Lehmann's bounds on three ³Σu⁺ levels of Li₂He₂⁸⁺ (line with spacings R, 3R/2 and R, R = 1 bohr)

Two electrons move in the continuum around fixed nuclei: He(1), Li(1), Li(2) and He(2) lie on a line in that order, with spacings R, 3R/2 and R, where R = 1. In atomic units Ĥ = h₁ + h₂ + 1/r₁₂, with h = −∇²/2 − 2/r_He(1) − 3/r_Li(1) − 3/r_Li(2) − 2/r_He(2). Energies omit the nuclear repulsion, 2·6/1 + 9/1.5 + 2·6/2.5 + 4/3.5 ≈ 23.943. The point group is D∞h, of whose rotations about the z axis only multiples of 45° are used to sort the states. In the sector ³Σu⁺ (transforming like z), the levels are E₀ ≤ E₁ ≤ …, with each multiplet counted once. Enclose the lowest few together.

Energy bounds are rounded outwards (lower ones and ρ down, upper ones up), and certified gaps are rounded up. Heights above E₀ and their percentages come from the printed bounds.

The states of h below −2.62 are counted by the eigenvalues above 1 of its Birman–Schwinger kernel. Expanding that in 2024 Sturmians, with a bound on the rest, shows that eigenvalue number 24 is at most 0.979, so there are only 23: 5×σg + 4×σu + 3×πu + 2×πg + δg + δu. Gaussian orbitals |i⟩ approximate those, and 2×σg + 2×πu + 2×σu + πg more allow for correlation. Bounds on their residuals prove h ≥ Σ eᵢ|i⟩⟨i| − 2.62(1 − P), where P projects on all 33. These are the main ones used below, with their radius about the centre of charge, their mean inverse distance from each kind of centre (which shows where they sit) and their e:

orbital | √⟨r²⟩ | ⟨1/r_He(1)⟩ | ⟨1/r_Li(1)⟩ | e
1σg | 0.934 | 0.71 | 1.80 | −9.533
1σu | 1.03 | 0.77 | 1.85 | −9.102
2σg | 1.62 | 1.19 | 0.84 | −6.336
2σu | 1.77 | 1.27 | 0.90 | −5.912
3σg | 1.5 | 0.57 | 1.00 | −4.624
4σg | 1.8 | 0.69 | 0.77 | −3.631
3σu | 2.0 | 0.59 | 0.63 | −3.532
4σu | 2.8 | 0.54 | 0.53 | −2.892

Without repulsion a configuration has its bare energy, the sum of its e. A state with an electron outside P is only known to lie above −9.533 − 2.62 = −12.153, a ceiling on every bound from these orbitals. Bazley's projection restores part of the repulsion: by Cauchy–Schwarz, 1/r₁₂ is at least the operator that is (Q r₁₂ Q)⁻¹ on a set Q of configurations and 0 elsewhere, so that replacement lowers every level.

Alone in Q, a configuration is lifted by 1/⟨r₁₂⟩, which is less than its true ⟨1/r₁₂⟩, while the others stay at their bare energies. The lowest few are:

sector | configuration | bare | ⟨r₁₂⟩ | bare + 1/⟨r₁₂⟩ | ⟨1/r₁₂⟩
³Σu⁺ | 1σg 1σu | −9.533 − 9.102 = −18.635 | 1.717 | −18.05 | 0.637
³Σu⁺ | 1σg 2σu | −9.533 − 5.912 = −15.445 | 1.836 | −14.90 | 0.685
³Σu⁺ | 1σu 2σg | −9.102 − 6.336 = −15.438 | 1.815 | −14.89 | 0.733
³Σu⁺ | 1σu 3σg | −9.102 − 4.624 = −13.726 | 1.701 | −13.14 | 0.696
³Σu⁺ | 1σg 3σu | −9.533 − 3.532 = −13.065 | 2.074 | −12.58 | 0.570
³Σu⁺ | 1σu 4σg | −9.102 − 3.631 = −12.733 | 1.916 | −12.21 | 0.681
³Σu⁺ | 1σg 4σu | −9.533 − 2.892 = −12.425 | 2.777 | −12.06 | 0.458

That projection supplies a ρ ≤ Eₙ. Take the lowest n Ritz functions ψ of K correlated Gaussians, with upper bounds λ and residuals r = (Ĥ − λ)ψ. If their matrix of (Ĥ − x)(Ĥ − ρ) has k negative eigenvalues, then at least k levels lie between x and ρ, so Eₙ₋ₖ > x. That is Lehmann's bound. Even with half its kinetic energy, h is certified to stay above −16.6. So with T the electrons' kinetic energy and any s > 0, Ĥ + c ≥ (T + s)/2 for c = 33.2 + s/2. Dividing the product by Ĥ + c gives a weighted bound, in which (ρ + c)μ takes the place of ‖r‖² when x is near λ, for a certified μ ≥ 2⟨r|(T + s)⁻¹|r⟩. For comparison, "one by one" estimates the gap from applying that to single functions from the top down, each taking as its ρ the better of the result for the level above and Bazley's bound on it.

³Σu⁺ has 7·6 (σg⊗σu) + 5·3 (πu⊗πg) + 1·1 (δg⊗δu) = 58 configurations. With Q made from the lowest orbitals:

orbitals | size of Q | E₀ ≥ | E₁ ≥ | E₂ ≥ | E₃ ≥
2 | 1 | −18.053 | −15.445 | −15.438 | −13.726
3 | 2 | −18.033 | −15.445 | −14.859 | −13.726
4 | 4 | −18.028 | −14.989 | −14.641 | −13.726
7 | 6 | −18.027 | −14.982 | −14.631 | −13.121
11 | 13 | −18.020 | −14.967 | −14.621 | −13.115
23 | 27 | −18.018 | −14.963 | −14.607 | −13.101
27 | 39 | −18.016 | −14.960 | −14.601 | −13.092
33 | 58 | −18.013 | −14.953 | −14.584 | −13.076

Take n = 3, ρ = −13.076, s = 10 and c = 38.2. In brackets is each Ritz value's gap to its weighted lower bound, with both rounded outwards:

K | λ₀ | λ₁ | λ₂ | seconds
12 | −17.921 (0.765) | −14.780 (3.297) | −14.396 (3.393) | 0.5
24 | −17.989 (0.159) | −14.907 (1.059) | −14.498 (1.255) | 1.2
48 | −18.001 (0.036) | −14.935 (0.160) | −14.542 (0.218) | 2.8
96 | −18.0037 (0.0044) | −14.940 (0.022) | −14.547 (0.031) | 9.7
192 | −18.00402 (0.00050) | −14.9409 (0.0021) | −14.5485 (0.0039) | 37
384 | −18.004055 (0.000041) | −14.94096 (0.00021) | −14.54865 (0.00036) | 160

At K = 384, the certified gaps compare with the estimates from the matrix's diagonal alone:

level | ‖r‖²/(ρ − λ) | unweighted gap | μ(ρ + c)/(ρ − λ) | weighted gap | one by one
E₀ | 0.561/4.928055 ≈ 0.11 | 0.12 | 7.80×10⁻⁶·25.124/4.928055 ≈ 4.0×10⁻⁵ | 0.000041 | 5.9×10⁻⁵
E₁ | 0.652/1.86496 ≈ 0.35 | 0.36 | 1.49×10⁻⁵·25.124/1.86496 ≈ 0.00020 | 0.00021 | 0.00090
E₂ | 0.709/1.47265 ≈ 0.48 | 0.49 | 2.02×10⁻⁵·25.124/1.47265 ≈ 0.00034 | 0.00036 | 0.00034

level | leading configurations (uncertified) | best enclosure | height above E₀
E₀ | 1σg 1σu over 99% | [−18.004096, −18.004055] | —
E₁ | 1σg 2σu 56%, 1σu 2σg 43% | [−14.94117, −14.94096] | [3.062885, 3.063136] (±0.0041%)
E₂ | 1σu 2σg 56%, 1σg 2σu 43% | [−14.54901, −14.54865] | [3.455045, 3.455446] (±0.0058%)